Proving the ground-state spin of a linear trimer of face-sharing t₂g ions with five electrons as the hopping varies

The cluster has nine orbitals and five electrons, with model parameters in eV:
- ions A, B and C: orbitals a, e and e′ at ε = 0, with a raised by 0.3; U = 4, J = 0.8
Each atom has Σ εᵢnᵢ + U Σ nᵢ↑nᵢ↓, plus Kanamori's (U − 5J/2)nᵢnⱼ − 2J Sᵢ·Sⱼ + J(c†ᵢ↑c†ᵢ↓cⱼ↓cⱼ↑ + h.c.) for each pair of its orbitals. The hopping −t Σσ (c†ᵢσ cⱼσ + h.c.) has t = 1.4 for A(a)–B(a) and B(a)–C(a); t = −0.35 for A(e)–B(e), A(e′)–B(e′), B(e)–C(e) and B(e′)–C(e′).

Let H(λ) be this Hamiltonian with every hopping multiplied by λ. E(S) is the finite model's lowest energy with five electrons and total spin S. Which spin is lowest at each point of 0.4 ≤ λ ≤ 1?

Lower bounds are rounded down, intervals where the spin is proved are rounded inwards, and those that contain a crossing outwards. Percentages come from the printed intervals.

Values on a grid prove nothing in between, but each E is a minimum of functions linear in λ, and so is concave. It therefore lies above the chord through any two lower bounds, between their points, and below the straight line ⟨H(λ)⟩ of any one trial state, whose slope is that state's hopping energy per unit λ. The lower bounds below come from verified Cholesky factorizations (the numbers of multiplets are 1890 for S = 1/2 and 126 for S = 5/2; 6.6 s in all), and the lines from the lowest state at each point, rounded upwards.

λ | E(1/2) ≥ | line above E(1/2) | E(5/2) ≥ | line above E(5/2) | other spins ≥
0.4 | 2.7500 | 3.6064 − 2.1406λ | 2.6785 | 3.6231 − 2.3612λ | 2.7169
0.6 | 2.2067 | 4.2709 − 3.4401λ | 2.1870 | 3.7107 − 2.5392λ | 2.2339
0.62 | 2.1374 | 4.2986 − 3.4856λ | 2.1361 | 3.719 − 2.5528λ | 2.1672
0.8 | 1.4764 | 4.5512 − 3.8433λ | 1.6672 | 3.7883 − 2.6512λ | 1.5253
1 | 0.6766 | 4.8149 − 4.1381λ | 1.1290 | 3.8541 − 2.7249λ | 0.7413

The lines above E(1/2) from λ = 0.8 and 1 meet at λ ≈ 0.894505, at a height of 1.1133. The nearest rival chord, under the other spins, is at 1.1548 there and clears both ends too, so S = 1/2 on that whole interval. Between λ = 0.8 and 0.62, the chord under E(5/2) minus the line 4.5512 − 3.8433λ above E(1/2) goes from 0.19064 to −0.032254, which gives S = 1/2 from 0.8 down to 0.647. The points were chosen one at a time, each near the middle of a long stretch that was still open. Using every interval's chords and the lines from its two ends, they decide this much:

point added | proved | share of the range left open
0.4 and 1 | S = 5/2 on (0.4, 0.441); S = 1/2 on (0.924, 1) | 81%
0.6 | S = 5/2 on (0.4, 0.615); S = 1/2 on (0.625, 0.692) and (0.842, 1) | 27%
0.8 | S = 5/2 on (0.4, 0.617); S = 1/2 on (0.624, 1) | 1.2%
0.62 | S = 5/2 on (0.4, 0.621); S = 1/2 on (0.6217, 1) | 0.12%

The sextet and the doublet cross somewhere in 0.6210 ≤ λ ≤ 0.6217. At λ = 0.62 their lines' slopes are −2.5528 and −3.4856, so raising λ favours the doublet.